Slowest relaxation of a stirred mixture of 4 species

N particles react by
2A ⇌ B + C, k = 3 forward, 27 back
A + C ⇌ B + D, k = 3 forward, 9 back
2B ⇌ B + C, k = 2 forward, 2 back
B + D ⇌ 2C, k = 2 forward, 2 back
C + D ⇌ 2D, k = 3 forward, 3 back
at rates k·nn′/N, or k·n(n − 1)/N for like reactants. Bound the master equation's least nonzero decay rate Δ, over all compositions, as N → ∞.

All bounds are rounded outwards (lower ones down, upper ones up). The percentage width comes from the printed bounds.

Write dp/dt = −Hp/N. Detailed balance holds at A:B:C:D = 3:1:1:1, so H is similar to a sum of positive terms hᵢⱼ, one for each pair of particles. Two particles: H = [[6,0,−27], [0,4,−2], [−6,−4,29]] on AA,BB,BC; H = [[3,−9,0], [−3,11,−4], [0,−2,4]] on AC,BD,CC; H = [[3,−6], [−3,6]] on CD,DD; and H = 0 on any other pair. So a pair term has norm at most 34.871.

Upper bounds. The fractions obey a′ = −6a² − 3ac + 54bc + 9bd, b′ = 3a² + 3ac − 2b² − 25bc − 11bd + 2c², c′ = 3a² − 3ac + 2b² − 29bc + 13bd − 4c² − 3cd + 3d², d′ = 3ac − 11bd + 2c² + 3cd − 3d². Near an equilibrium, linear observables are eigenfunctions up to an error of order 1/√N, so each nonzero eigenvalue x of the linearized dynamics is at least Δ. Its matrix is minus the Jacobian. For example, by composition A:B:C:D,
3:1:1:1 has [[39,−63,−45,−9], [−21,40,12,11], [−15,12,49,−16], [−3,11,−16,14]]/6, x(12x³ − 284x² + 1559x − 559) = 0, so Δ ≤ 0.3852.

Lower bounds. H² sums products of pair terms that coincide (≥ 0), share one particle (T) or are disjoint (R ≥ 0). If T + tR ≥ κH for n particles and some fixed t, averaging over the n-subsets of N particles gives T + tR(n − 3)/(N − 3) ≥ κH(N − 2)/(n − 2). For large N the left side is at most H², so Δ ≥ κ/(n − 2).

Lower bounds on Δ as n grows. Knabe's version uses only the n-particle gap ε and the pair term's norm, and the other columns are κ/(n − 2):
n | largest matrix | gap ε of H ≥ | Knabe (ε − 34.871)/(n − 2) | t = 0 | t = 1 | t = 100 | seconds
3 | 20 | 0.279 | none | fails (≈ −16) | fails (≈ −16) | fails (≈ −16) | 0.02
4 | 35 | 0.6889 | none | fails (≈ −7.7) | fails (≈ −5.6) | fails (≈ −2.6) | 0.02
5 | 56 | 1.101 | none | fails (≈ −4.4) | fails (≈ −2.9) | fails (≈ −0.11) | 0.02
7 | 120 | 1.908 | none | fails (≈ −2.4) | fails (≈ −1.2) | 0.220 | 0.08
10 | 286 | 3.092 | none | fails (≈ −1.2) | fails (≈ −0.55) | 0.302 | 0.4

So 0.302 ≤ Δ ≤ 0.3852, a width of 22% of the upper bound. A worst state (uncertified) at n = 10, t = 100 has mean composition 46:18:16:20%, against 50:17:17:17% (100% in all before rounding) for the best equilibrium above.